A particle in a polyiamond of 18 triangles

·· ·· ·· ▲A ·· ▲B ··
·· ▼C ▲D ▼E ▲F ▼G ··
▼H ▲I ▼J ▲K ▼L ▲M ▼N
▲O ▼P ·· ▼Q ▲R ·· ··

These equilateral triangles of side 1 are joined along their common edges. Bound the lowest eigenvalue λ₁ of the continuum −∇² with hard walls. How fast do the bounds converge?

Bounds are rounded outwards (lower ones down, upper ones up), and the tabulated levels μ are rounded down. Gaps and errors come from the printed numbers.

The area is 9√3/2, so Faber–Krahn gives λ₁ ≥ 2.331. Along the three lattice directions, chord lengths ℓ are at most (4, 4, 3) in J; (4, 3, 3) in D, E, K and L; (3, 3, 3) in F. Each chord costs at least π²/ℓ², |∇ψ|² is 2/3 of the three squared derivatives' sum, and no triangle, listed or not, has a smaller Σ1/ℓ² than the first, so λ₁ ≥ (2π²/3)(1/16 + 1/16 + 1/9) ≥ 1.553.

Crouzeix–Raviart functions are linear on each triangle and match only at edge midpoints. Their lowest level μ obeys μu = 16u − 4s, where s sums u over the other edges of an edge's two triangles. By Collatz–Wielandt, the largest s/u for any positive u on the 18 inner edges bounds μ from below:

edge | u | s | s/u ≤
AE | 38 | 64 + 63 = 127 | 3.343
BG | 13 | 43 | 3.308
CD | 41 | 64 + 72 = 136 | 3.318
DE | 64 | 38 + 41 + 72 + 63 = 214 | 3.344
DJ | 72 | 41 + 64 + 61 + 75 = 241 | 3.348
EF | 63 | 38 + 64 + 43 + 66 = 211 | 3.350
FG | 43 | 13 + 63 + 66 = 142 | 3.303
FL | 66 | 63 + 43 + 70 + 45 = 221 | 3.349
HI | 27 | 61 + 29 = 90 | 3.334
IJ | 61 | 72 + 27 + 29 + 75 = 203 | 3.328
IP | 29 | 27 + 61 + 9 = 97 | 3.345
JK | 75 | 72 + 61 + 70 + 48 = 251 | 3.347
KL | 70 | 66 + 75 + 48 + 45 = 234 | 3.343
KQ | 48 | 75 + 70 + 15 = 160 | 3.334
LM | 45 | 66 + 70 + 14 = 150 | 3.334
MN | 14 | 45 | 3.215
OP | 9 | 29 | 3.223
QR | 15 | 48 | 3.200

So μ ≥ 16 − 4×211/63 = 164/63, from EF. Liu's bound 1/λ₁ ≤ 1/μ + (0.1893h)² allows for what such functions miss on triangles of side h. With h = 1 it gives λ₁ ≥ 2.381. From above, take a continuous piecewise linear ψ with these values on the lattice with h = 1/2, where dots lie on the wall:

                 ·       ·
               ·   ·   ·   ·
     ·   ·   ·   5   ·   1   ·
       ·   5  11  11   5   ·
 ·   ·   ·  11  15  11   ·   ·   ·
   ·   2   6  11  11   5   1   ·
     ·   2   ·   5   ·   ·   ·
   ·   0   ·   ·   1   ·
 ·   ·   ·       ·   ·   ·

With Σψ² = 1123 and Σψψ′ = 2441 over neighbouring pairs, λ₁ ≤ 32(3369 − 2441)/(3369 + 2441) ≤ 5.112. On finer meshes, the same two methods give:

h | edges | μ | lower | upper | gap/upper | time
1/2 | 90 | 3.468 | 3.363 | 5.101 | 34% | 10 ms
1/4 | 396 | 3.8409 | 3.8081 | 4.4510 | 14% | 20 ms
1/8 | 1656 | 3.99855 | 3.9896 | 4.2426 | 6.0% | 40 ms
1/16 | 6768 | 4.06478 | 4.0624 | 4.1657 | 2.5% | 0.3 s (also bounding λ₂ to λ₅)

Given λ₂ ≥ 8.98 from the last mesh, Lehmann–Goerisch with 2729 quartic functions narrows this to 4.11338 ≤ λ₁ ≤ 4.11384.

Against λ₁ ≈ 4.1136, halving h divides the lower bound's error by 2.46, 2.46 and 2.42 in turn, and the upper bound's by 2.93, 2.62 and 2.48. The widest corners are 300°, where ψ grows as r^(3/5), so the factor should tend to 2^(6/5) = 2.30 rather than 4.